Binary alloy on the hexagonal diamond lattice, with V₁, V₁′, V₂ and W

The infinite hexagonal diamond lattice has sites (1,0,−1), (0,0,0), (0,0,3), (1,0,4), repeated with periods (1,1,0), (−1,2,0) and (0,0,8), with metric R² = 8x² + 8xy + 8y² + z². Each site has an occupation n = 0 or 1, and H = Σ V nᵢnⱼ + Σ W nᵢnⱼnₖ, counting each pair once, with couplings labelled by symmetry class. A solute atom has n = 1, and a host atom n = 0. W acts on every image of the triangle (1,0,−1), (0,0,0), (1,1,0) (3 per site).

class | R² | example | pairs per site
1 | 9 | (1,0,−1) to (0,0,0), Δz = ±1 | 3/2
1′ | 9 | (0,0,0) to (0,0,3), Δz = ±3 | 1/2
2 | 24 | (0,0,0) to (1,1,0), Δz = 0 | 3

Bound the least energy per site E₀ at each concentration θ from 0 to 1, for (V₁, V₁′, V₂, W) = (6, −2, 4, −1), (2, 2, 2, −1) and (12, 11, 2, 1).

With spatial averages θ = ⟨n⟩, P = ⟨nᵢnⱼ⟩ and T = ⟨nᵢnⱼnₖ⟩, the energy per site is E = (3/2)V₁P₁ + (1/2)V₁′P₁′ + 3V₂P₂ + 3WT. An inequality that holds in every state of a small cluster can be averaged over all the cluster's symmetry images. That makes it a linear constraint on these moments in any configuration, periodic or not. Below, a, b, c, … are the values on a cluster's sites, in order, and brackets give the classes of their pairs. Coexisting domains of two structures attain the chord between their points (θ, E). Kanamori's method proves a chord to be E₀ by writing E minus the chord as a sum of nonnegative terms.

For (6, −2, 4, −1), E = 9P₁ − P₁′ + 12P₂ − 3T. A search of periodic cells suggests these structures, with moments (θ, P₁, P₁′, P₂, T):
I: the pure host; (0, 0, 0, 0, 0); E = 0
II: solute atoms only at (0,2,−1), (0,0,0), (0,0,3), (0,2,4), with periods (0,0,8), (2,2,0), (−2,4,0) (16-site cell, space group P6₃/mmc); (1/4, 0, 1/4, 0, 0); E = −1/4
III: solute atoms only where x + y ≡ 0 mod 3 (12-site cell, space group Cmcm); (1/3, 1/9, 1/3, 0, 0); E = 2/3
IV: solute atoms only where x + y ≡ 0 mod 2 (8-site cell, space group Pmma); (1/2, 1/6, 1/2, 1/6, 0); E = 3
V: host atoms only where x + y ≡ 0 mod 3 (12-site cell, space group Cmcm); (2/3, 4/9, 2/3, 1/3, 2/9); E = 20/3
VI: host atoms only at (0,2,−1), (0,0,0), (0,0,3), (0,2,4), with periods (0,0,8), (2,2,0), (−2,4,0) (16-site cell, space group P6₃/mmc); (3/4, 1/2, 3/4, 1/2, 1/4); E = 9
VII: the pure solute; (1, 1, 1, 1, 1); E = 17

On the pair a (0,0,0), b (0,0,3) [in class 1′], L₁ = ⟨b(1−a)⟩ = θ − P₁′ ≥ 0.
On the triangle a (1,0,−1), b (0,0,0), c (1,1,0) [ab, ac in class 1; abc in T], ⟨ab(1−c) + ac(1−b)⟩ = 2P₁ − 2T, so L₂ = P₁ − T ≥ 0.
Chord I–II is exact, as E + θ = L₁ + 3L₂ + 6P₁ + 12P₂ ≥ 0.
On the tetrahedron a (1,0,−1), b (2,−1,0), c (0,0,0), d (1,1,0) [ab, ac, ad in class 1; bc, bd, cd in 2; abc, abd, acd in T], L₃ = ⟨bcd(1−a) + (1−a)(1−b)(1−c)(1−d)⟩ = 1 − 4θ + 3P₁ + 3P₂ − 3T ≥ 0.
Chord II–III is exact, as E − (11θ − 3) = L₁ + 3L₃ + 3P₂ + 6T ≥ 0.
On (2,−1,0), (0,0,0), (1,1,0) [all pairs in class 2], the integer N = a+b+c has ⟨N⟩ = 3θ and ⟨N²⟩ = 3θ + 6P₂, so (N−1)(N−2) ≥ 0 gives L₄ = 1 − 3θ + 3P₂ ≥ 0.
Chord III–IV is exact, as E − (14θ − 4) = L₁ + 3L₃ + L₄ + 6T ≥ 0.
On the tetrahedron a (1,0,−1), b (2,−1,0), c (0,0,0), d (1,1,0) [ab, ac, ad in 1; bc, bd, cd in 2], N = a+b+c+d has ⟨N⟩ = 4θ and ⟨N²⟩ = 4θ + 6P₁ + 6P₂, so (N−2)(N−3) ≥ 0 gives L₅ = 3 − 8θ + 3P₁ + 3P₂ ≥ 0.
Chord IV–V is exact, as E − (22θ − 8) = L₁ + L₃ + L₄ + 2L₅ ≥ 0.
On (0,0,0), (1,1,0) [in class 2], L₆ = ⟨(1−a)(1−b)⟩ = 1 − 2θ + P₂ ≥ 0.
On (1,0,−1), (0,0,0), (1,1,0) [ab, ac in 1; bc in 2; abc in T], L₇ = ⟨(1−a)(1−b)(1−c)⟩ = 1 − 3θ + 2P₁ + P₂ − T ≥ 0.
Chord V–VI is exact, as E − (28θ − 12) = L₁ + L₅ + 6L₆ + 3L₇ ≥ 0.
On (1,0,−1), (0,0,0) [in class 1], L₈ = ⟨(1−a)(1−b)⟩ = 1 − 2θ + P₁ ≥ 0.
Chord VI–VII is exact, as E − (32θ − 15) = L₁ + 9L₆ + 3L₇ + 3L₈ ≥ 0.

The formation energies E − 17θ are −9/2 (II), −5 (III), −11/2 (IV), −14/3 (V) and −15/4 (VI). A linear program at fixed θ also bounds E₀, starting from the range that the one-site moment leaves each term alone (Fréchet's inequalities). The table gives its bound at the θ of II, III, IV, V and VI as larger clusters are admitted, and the worst gap there, relative to the 13/8 by which IV beats a random arrangement with the same θ, which has E = 37/8.

θ | 1/4 | 1/3 | 1/2 | 2/3 | 3/4 | gap
each term alone (Fréchet) | −1 | −4/3 | −2 | 13/3 | 15/2 | 308%
plus L on ≤ 3 sites | −1/4 | −1/3 | 3 | 19/3 | 9 | 62%
plus L on ≤ 4 sites | −1/4 | 2/3 | 3 | 20/3 | 9 | 0

For (2, 2, 2, −1), E = 3P₁ + P₁′ + 6P₂ − 3T. The candidates are:
I: θ = 0, E = 0
VIII: solute atoms only at (0,2,−1), (0,0,0), (3,0,3), (1,0,4), with periods (0,0,8), (2,2,0), (−2,4,0) (16-site cell, space group Cmce); (1/4, 0, 0, 0, 0); E = 0
IX: solute atoms only where 2x + 2y + 3z ≡ 0, 5 mod 6 (12-site cell, space group C2/c); (1/3, 1/9, 0, 0, 0); E = 1/3
X: solute atoms only where x − y + 3z ≡ 0, 1 mod 6 (8-site cell, space group Pnnm); (1/2, 1/6, 0, 1/6, 0); E = 3/2
XI: host atoms only where 2x + 3z ≡ 0, 5 mod 6 (12-site cell, space group C2/c); (2/3, 4/9, 1/3, 1/3, 2/9); E = 3
VII: θ = 1, E = 7

Chord I–VIII is exact, as E = 3L₂ + P₁′ + 6P₂ ≥ 0.
Chord VIII–IX is exact, as E − (4θ − 1) = L₃ + P₁′ + 3P₂ ≥ 0.
Chord IX–X is exact, as E − (7θ − 2) = L₃ + L₄ + P₁′ ≥ 0.
On the sites of L₁, L₉ = ⟨(1−a)(1−b)⟩ = 1 − 2θ + P₁′ ≥ 0.
Chord X–XI is exact, as E − (9θ − 3) = L₃ + L₄ + L₉ ≥ 0.
Chord XI–VII is exact, as E − (12θ − 5) = L₃ + 3L₆ + L₉ ≥ 0.
The formation energies E − 7θ are −7/4 (VIII), −2 (IX), −2 (X) and −5/3 (XI). At θ = 1/3 the linear program's bound, with Fréchet's inequalities always kept, drops from 1/3 to 0 without L₃. No other single L matters there.

For (12, 11, 2, 1), E = 18P₁ + (11/2)P₁′ + 6P₂ + 3T. The candidates are:
I: θ = 0, E = 0
VIII: θ = 1/4, E = 0
XII: solute atoms only at (0,2,−1), (0,5,−1), (1,6,−1), (0,0,0), (3,0,0), (4,1,0), (0,3,3), (1,4,3), (1,7,3), (1,0,4), (2,1,4), (5,1,4), with periods (1,1,8), (−1,−1,8), (6,−6,0) (32-site cell, space group Cmc2₁); (3/8, 0, 0, 1/6, 0); E = 1
XIII: solute atoms only where z ≡ 0 mod 2 (4-site cell, space group P6₃mc); (1/2, 0, 0, 1/2, 0); E = 3
XIV: host atoms only at (0,2,−1), (0,5,−1), (1,6,−1), (0,0,0), (3,0,0), (4,1,0), (0,3,3), (1,4,3), (0,6,3), (1,0,4), (4,0,4), (2,1,4), with periods (1,1,8), (−1,−1,8), (6,−6,0) (32-site cell, space group Cmc2₁); (5/8, 1/4, 1/4, 5/12, 1/24); E = 17/2
XV: host atoms only at (0,2,−1), (0,0,0), (0,3,3), (2,1,4), with periods (0,0,8), (2,2,0), (−2,4,0) (16-site cell, space group Cmce); (3/4, 1/2, 1/2, 1/2, 1/4); E = 31/2
VII: θ = 1, E = 65/2

Chord I–VIII is exact, as E = 18P₁ + (11/2)P₁′ + 6P₂ + 3T ≥ 0.
Chord VIII–XII is exact, as E − (8θ − 2) = 2L₃ + 12P₁ + (11/2)P₁′ + 9T ≥ 0.
On a (1,0,−1), b (2,−1,0), c (0,0,0), d (1,1,0), e (2,−1,3), f (0,0,3), g (1,1,3), k (1,0,4), add these lines, whose means follow the arrows:
  −6(a + b + c + d + e + f + g + k) → −48θ
  6(ab + ac + ad + ek + fk + gk) → 36P₁
  3(be + cf + dg) → 9P₁′
  3(bc + bd + cd + ef + eg + fg) → 18P₂
  −4(abc + abd + acd + efk + egk + fgk) → −24T
Over 2⁸ states the least sum is −15, so L₁₀ = 5 − 16θ + 12P₁ + 3P₁′ + 6P₂ − 8T ≥ 0.
Chord XII–XIII is exact, as E − (16θ − 5) = L₁₀ + 6P₁ + (5/2)P₁′ + 11T ≥ 0.
On the sites of L₁₀, add:
  −(b + c + d + e + f + g) → −6θ
  −2(ab + ac + ad + ek + fk + gk) → −12P₁
  3(be + cf + dg) → 9P₁′
  −(bc + bd + cd + ef + eg + fg) → −6P₂
  4(abc + abd + acd + efk + egk + fgk) → 24T
Over 2⁸ states the least sum is −6, so L₁₁ = 2 − 2θ − 4P₁ + 3P₁′ − 2P₂ + 8T ≥ 0.
Chord XIII–XIV is exact, as E − (44θ − 19) = 9L₇ + 6L₈ + L₉ + (3/2)L₁₁ ≥ 0.
On the sites of L₇, ⟨b(1−a)(1−c) + c(1−a)(1−b)⟩ = 2θ − 2P₁ − 2P₂ + 2T, so L₁₂ = θ − P₁ − P₂ + T ≥ 0.
Chord XIV–XV is exact, as E − (56θ − 53/2) = 3L₅ + 12L₈ + (11/2)L₉ + 3L₁₂ ≥ 0.
Chord XV–VII is exact, as E − (68θ − 71/2) = 9L₆ + 21L₈ + (11/2)L₉ + 3L₁₂ ≥ 0.
The formation energies E − (65/2)θ are −65/8 (VIII), −179/16 (XII), −53/4 (XIII), −189/16 (XIV) and −71/8 (XV).

The searches whose results were kept took 1 s.